Spectral gap of a quantum graph with eleven vertices and 14 wires

The wires are AB, AE, AI, BC, BD, CF, CH, DE, DJ, EG, EH, FG, FK, GH of length 1. The Hamiltonian is −d²/dx², with ψ continuous and outgoing slopes that add up to zero at each vertex, so λ₁ = 0. Bound the gap λ₂. Does deleting a wire raise it or lower it?

Bounds are rounded outwards (lower ones down, upper ones up). Percentages and ratios come from the printed bounds.

Cutting AI, DJ or FK disconnects the graph, so rearrangement compares it only with an interval of the same length 14 (Nicaise): λ₂ ≥ π²/196 ≥ 0.0503.

From above, take ψ linear on each wire, with A = −6, B = −4, C = 3, D = −6, E = −2, F = 8, G = 4, H = 3, I = −8, J = −8, K = 11.

wire | ℓ | ∫ψ′² | ∫ψ | ∫ψ²
AB | 1 | 4 | −5 | 76/3
AE | 1 | 16 | −4 | 52/3
AI | 1 | 4 | −7 | 148/3
BC | 1 | 49 | −1/2 | 13/3
BD | 1 | 4 | −5 | 76/3
CF | 1 | 25 | 11/2 | 97/3
CH | 1 | 0 | 3 | 9
DE | 1 | 16 | −4 | 52/3
DJ | 1 | 4 | −7 | 148/3
EG | 1 | 36 | 1 | 4
EH | 1 | 25 | 1/2 | 7/3
FG | 1 | 16 | 6 | 112/3
FK | 1 | 9 | 19/2 | 91
GH | 1 | 1 | 7/2 | 37/3
all | 14 | 209 | −7/2 | 1130/3

With its mean removed, λ₂ ≤ 209/(1130/3 − (−7/2)²/14) = 5016/9019 ≤ 0.5562.

On all such functions, ∫ψ′² − 0.54∫ψ² has the diagonal (2.46, 2.46, 2.46, 2.46, 3.28, 2.46, 2.46, 2.46, 0.82, 0.82, 0.82) and the off-diagonals −1.09 for ℓ = 1. Of its pivots 2.46, 1.98, 1.86, 1.66, 1.39, 1.59, 0.284, −42.3, 0.432, 0.411, 0.036, one is negative, so these functions' gap exceeds 0.54. The rest of a general ψ vanishes at the vertices, adds its energy without a cross term, and costs at least π². By Cauchy–Schwarz, 1/λ₂ ≤ 1/0.54 + 1/π², so λ₂ ≥ 0.5119. Dividing the wires into equal elements, the same two arguments give:

length | nodes | lower | upper | width/upper | time
1 | 11 | 0.523 | 0.553 | 5.4% | 2 ms
1/2 | 25 | 0.5276 | 0.5348 | 1.3% | 2 ms
1/4 | 53 | 0.5286 | 0.5304 | 0.34% | 4 ms
1/8 | 109 | 0.52884 | 0.52929 | 0.085% | 9 ms

On a wire of length ℓ, a solution of energy k² is fixed by its end values, which allows an exact count. The number of levels below k² is Σ⌊kℓ/π⌋ plus the number of negative Gaussian pivots of the vertex matrix with diagonal Σ cot kℓ and off-diagonals −1/sin kℓ.

Here every kℓ is below π, so only the pivots count.

k | pivots, A to K | count
0.72727 | 3.37, 2.70, 2.53, 2.26, 1.82, 2.13, 0.151, −169, 0.571, 0.546, 1.6×10⁻⁵ | 1
0.72728 | 3.37, 2.70, 2.53, 2.26, 1.82, 2.13, 0.150, −169, 0.571, 0.546, −4.8×10⁻⁵ | 2

The count alone gives 0.528921 ≤ λ₂ ≤ 0.528937, and its lower bound is 11 times the first one.

Deleting a wire removes both a connection and some length. The same count is repeated for each wire that lies on a loop.

deleted | trial ψ at its vertices | new λ₂ ≥ | new λ₂ ≤ | change of midpoint
BC | −4, 3 | 0.30352 | 0.30353 | −43%
EG | −2, 4 | 0.38945 | 0.38946 | −26%
CF | 3, 8 | 0.37948 | 0.37949 | −28%
EH | −2, 3 | 0.44398 | 0.44399 | −16%
AE | −6, −2 | 0.37656 | 0.37658 | −29%
DE | −6, −2 | 0.37656 | 0.37658 | −29%
FG | 8, 4 | 0.40728 | 0.40729 | −23%
AB | −6, −4 | 0.47445 | 0.47446 | −10%
BD | −4, −6 | 0.47445 | 0.47446 | −10%
GH | 4, 3 | 0.52883 | 0.52884 | −0.02%
CH | 3, 3 | 0.53657 | 0.53658 | +1.4%

Among these, the largest rise is 1.4%, for CH, and the largest fall is 43%, for BC.